A sum of squares for the transverse-field Ising model on an octahedron

Each site has a spin ½ with Pauli matrices X, Y, Z, and a string is a product of these. Enclose the lowest eigenvalue E₀ of
  H = −2Z₁Z₂ − 2Z₁Z₃ − Z₁Z₄ − 2Z₁Z₅ − 2Z₂Z₃ − Z₂Z₄ − 2Z₂Z₆ − 2Z₃Z₅ − 2Z₃Z₆ − Z₄Z₅ − Z₄Z₆ − 2Z₅Z₆ − 3X₁ − 3X₂ − 3X₃ − X₄ − 3X₅ − 3X₆

Bounds are rounded outwards (lower ones down, upper ones up). Unless stated otherwise, percentages come from the rounded numbers as printed.

Giving each term its own lowest eigenvalue, E₀ ≥ −36. The aim is to write the energy as a constant plus squares A†A, whose means cannot be negative. H is unchanged by the site permutations (1 2 6 5) and (1 6). Average the ground state over the group that these generate, and write ≃ between operators that then have equal means. Then H ≃ −8Z₁Z₂ − 8Z₁Z₃ − 4Z₁Z₄ − 12X₁ − 3X₃ − X₄. In A†A, two strings with real coefficients leave a cross term only if they commute, and a relative factor i reverses that. Take
  A₁ = 3 − 11Z₁Z₂ + 4Z₂Z₄ + Z₂Z₆ + 5iY₁Z₂ − 2iZ₁Y₃ + 3iZ₂Y₃ + 3Z₂Z₅
    A₁†A₁ = 194 − 78Z₁Z₂ + 24Z₂Z₄ + 6Z₂Z₆ + 18Z₂Z₅ − 88Z₁Z₄ − 22Z₁Z₆ − 110X₁ − 66Z₁Z₅ + 8Z₄Z₆ + 24Z₄Z₅ + 6Z₅Z₆ + 30Y₁Y₃ ≃ 194 − 132Z₁Z₂ − 32Z₁Z₄ − 4Z₁Z₆ − 110X₁ + 30Y₁Y₃
  A₂ = 4 − Z₁Z₄ − Z₂Z₄ − 2Z₄Z₅ − 2X₄
    A₂² = 26 − 8Z₁Z₄ − 8Z₂Z₄ − 16Z₄Z₅ − 16X₄ + 2Z₁Z₂ + 4Z₁Z₅ + 4Z₂Z₅ ≃ 26 − 32Z₁Z₄ − 16X₄ + 6Z₁Z₂ + 4Z₁Z₆
  A₃ = 8Z₃ − 8Z₆ − 3iY₃ + 5iY₆
    A₃†A₃ = 162 − 128Z₃Z₆ − 48X₃ − 80X₆ − 30Y₃Y₆ ≃ 162 − 128Z₁Z₃ − 48X₃ − 80X₁ − 30Y₁Y₃
Let W = A₁†A₁ + A₂² + A₃†A₃, and compare it with the energy term by term:
operator | coefficient in W | in 16H
Z₁Z₂ | −132 + 6 = −126 | −128
Z₁Z₃ | −128 | −128
Z₁Z₄ | −32 − 32 = −64 | −64
X₁ | −110 − 80 = −190 | −192
X₃ | −48 | −48
X₄ | −16 | −16
Z₁Z₆ | −4 + 4 = 0 | 0
Y₁Y₃ | 30 − 30 = 0 | 0
1 | 194 + 26 + 162 = 382 | 0
So 16H ≃ W − 382 − 2Z₁Z₂ − 2X₁. As ⟨W⟩ ≥ 0 and no string's mean exceeds 1 in size, E₀ ≥ (−382 − 2 − 2)/16 = −193/8 = −24.125.

For an upper bound, take these blocks side by side (unnormalized, with Z = 1 on ↑):
  |↑⟩ + 4|↓⟩ on site 1, with ⟨X₁⟩ = 8/17, ⟨Z₁⟩ = −15/17
  |↑⟩ + 4|↓⟩ on site 2, with ⟨X₂⟩ = 8/17, ⟨Z₂⟩ = −15/17
  |↑⟩ + 5|↓⟩ on site 3, with ⟨X₃⟩ = 5/13, ⟨Z₃⟩ = −12/13
  |↑⟩ + 6|↓⟩ on site 4, with ⟨X₄⟩ = 12/37, ⟨Z₄⟩ = −35/37
  |↑⟩ + 4|↓⟩ on site 5, with ⟨X₅⟩ = 8/17, ⟨Z₅⟩ = −15/17
  |↑⟩ + 4|↓⟩ on site 6, with ⟨X₆⟩ = 8/17, ⟨Z₆⟩ = −15/17
A term's mean is the product of its parts' means in the blocks. This gives ⟨H⟩ = −2·(−15/17)·(−15/17) − 2·(−15/17)·(−12/13) − (−15/17)·(−35/37) − 2·(−15/17)·(−15/17) − 2·(−15/17)·(−12/13) − (−15/17)·(−35/37) − 2·(−15/17)·(−15/17) − 2·(−12/13)·(−15/17) − 2·(−12/13)·(−15/17) − (−35/37)·(−15/17) − (−35/37)·(−15/17) − 2·(−15/17)·(−15/17) − 3·(8/17) − 3·(8/17) − 3·(5/13) − 12/37 − 3·(8/17) − 3·(8/17) ≤ −23.2080.

Hence −24.125 ≤ E₀ ≤ −23.2080, a gap of 4.0% of the trial energy's depth below the spectrum's mean (at 0). Numerically (uncertified) E₀ ≈ −23.3836, so the lower bound has 81% of the slack. Of the unrounded lower bound's slack in the ground state, in shares rounded to add up, the squares in turn hold 51%, 13%, 23%, and the leftover terms 13%.